A copper complex with 15 nuclei, in a field

An electron spin 1/2 has H = 300 Sᶻ + Σ A S·I (model values, MHz) with 1 × ⁶³Cu (I = 3/2, A = 60), 8 × ³¹P (I = 1/2, A = 40), 2 × ¹H (I = 1/2, A = 3) and 4 × ¹H (I = 1/2, A = −2). Bound the lowest energy E at M = Sᶻ + Σ Iᶻ = −4, 0 and 5.

Bounds are rounded outwards (lower ones down, upper ones up), and the pieces' minima and the coefficients in Hψ/ψ are rounded down. Gains and percentages come from the printed bounds.

A star of bonds has no sign problem, so by Perron–Frobenius each group's total spin K is maximal in the lowest state, K = (3/2, 4, 1, 2). Give each a piece A S·K + βSᶻ − μm, with m = Sᶻ + Kᶻ. These sum to H − μM if Σβ = 300 + 3μ, and then E ≥ μM + the sum of their minima. Their lower Breit–Rabi levels are −A/4 − μm − ½√(A²(K+½)² + 2Aβm + β²), or AK/2 ± β/2 − μm in the stretched states m = ±(K+½). With μ = 0, β = (176, 116, 8, 0) gives E ≥ −143.935 − 149.943 − 5.953 − 2.000 = −301.831 at every M.

Barta's bound is E ≥ min Hψ/ψ for any ψ > 0, with the off-diagonal elements made negative. View a group as 2K qubits with n up, and take ψ = Π zⁿ. To the diagonal energy, flip-flops add −Σ|A|z(2K − n)/2 with the electron up, and −Σ|A|n/(2z) with it down.

M = −4. The basis state Sᶻ = −1/2, Kᶻ = (3/2, −2, −1, −2) gives E ≤ −(300 + 60×3/2 − 40×2 − 3×1 + 2×2)/2 = −155.5. With μ = −17 the minima are:
  A = 60, β = 92.5, at m = 0: −15 − ½√(120² + 92.5²) ≥ −90.757
  A = 40, β = 191, at m = −3/2: −10 − 25.5 − ½√(180² − 22920 + 191²) ≥ −142.693
  A = 3, β = −13.7, at m = −3/2 (stretched): 1.5 + 6.85 − 25.5 ≥ −17.150
  A = −2, β = −20.8, at m = −3/2: 0.5 − 25.5 − ½√(5² − 124.8 + 20.8²) ≥ −34.122
So E ≥ −90.757 − 142.693 − 17.150 − 34.122 + 68 = −216.722. With z = (1.6, 0.82, 0.035, 1), Hψ/ψ is at least:
  electron up, Σn = 4: −253.805 + 78n₁ + 36.4n₂ + 1.552n₃, least at (0, 0, 0, 4): −253.805
  electron down, Σn = 5: −25.5 − 48.75n₁ − 44.391n₂ − 44.358n₃, least at (3, 2, 0, 0): −260.532
So E ≥ −260.532 by Barta. Diagonalizing 71 states certifies [−199.956, −199.955], with ⟨Kᶻ⟩ ≈ (0.40, −1.05, −1.00, −2.00).

M = 0. The basis state Sᶻ = −1/2, Kᶻ = (3/2, 2, −1, −2) gives E ≤ −(300 + 60×3/2 + 40×2 − 3×1 + 2×2)/2 = −235.5. With μ = −12 the minima are:
  A = 60, β = 101.2, at m = 1: −15 + 12 − ½√(120² + 12144 + 101.2²) ≥ −98.898
  A = 40, β = 187, at m = 3/2: −10 + 18 − ½√(180² + 22440 + 187²) ≥ −141.841
  A = 3, β = −8.5, at m = −3/2 (stretched): 1.5 + 4.25 − 18 ≥ −12.250
  A = −2, β = −15.7, at m = −3/2: 0.5 − 18 − ½√(5² − 94.2 + 15.7²) ≥ −24.158
So E ≥ −98.898 − 141.841 − 12.250 − 24.158 = −277.147. With z = (1.9, 1.9, 1, 1), Hψ/ψ is at least:
  electron up, Σn = 8: −456.5 + 87n₁ + 58n₂ + 3n₃, least at (0, 2, 2, 4): −334.5
  electron down, Σn = 9: −25.5 − 45.79n₁ − 30.527n₂ − 3n₃, least at (3, 6, 0, 0): −346.032
So E ≥ −346.032 by Barta. Diagonalizing 118 states certifies [−261.305, −261.304], with ⟨Kᶻ⟩ ≈ (1.19, 2.25, −1.00, −2.00).

M = 5. The basis state Sᶻ = −1/2, Kᶻ = (3/2, 4, 1, −1) gives E ≤ −(300 + 60×3/2 + 40×4 + 3×1 + 2×1)/2 = −277.5. With μ = 0.7 the minima are:
  A = 60, β = 174, at m = 1: −15 − 0.7 − ½√(120² + 20880 + 174²) ≥ −143.720
  A = 40, β = 113, at m = 7/2: −10 − 2.45 − ½√(180² + 31640 + 113²) ≥ −151.023
  A = 3, β = 8, at m = 1/2: −0.75 − 0.35 − ½√(4.5² + 24 + 8²) ≥ −6.303
  A = −2, β = 7.1, at m = −1/2: 0.5 + 0.35 − ½√(5² + 14.2 + 7.1²) ≥ −3.884
So E ≥ −143.720 − 151.023 − 6.303 − 3.884 + 3.5 = −301.43. With z = (4, 6.5, 99, 150), Hψ/ψ is at least:
  electron up, Σn = 13: −2271.5 + 150n₁ + 150n₂ + 150n₃ + 149n₄, least at (3, 6, 0, 4): −325.5
  electron down, Σn = 14: −25.5 − 37.5n₁ − 23.077n₂ − 1.516n₃ + 0.993n₄, least at (3, 8, 2, 1): −324.655
So E ≥ −325.5 by Barta. Diagonalizing 49 states certifies [−288.4230, −288.4229], with ⟨Kᶻ⟩ ≈ (1.49, 3.99, 1.00, −1.00).

Each bound's distance from the upper end of E's enclosure, relative to that end's gain below the basis state. The last two bounds optimize a log ψ that is quadratic in the n's:
M | gain | pieces | Barta | quadratic, lower | quadratic, upper
−4 | 44.455 | 38% | 136% | −200.50 (1.2%) | −199.948 (0.016%)
0 | 25.804 | 61% | 328% | −262.23 (3.6%) | −261.298 (0.023%)
5 | 10.9229 | 119% | 339% | −288.70 (2.5%) | −288.4228 (<0.01%)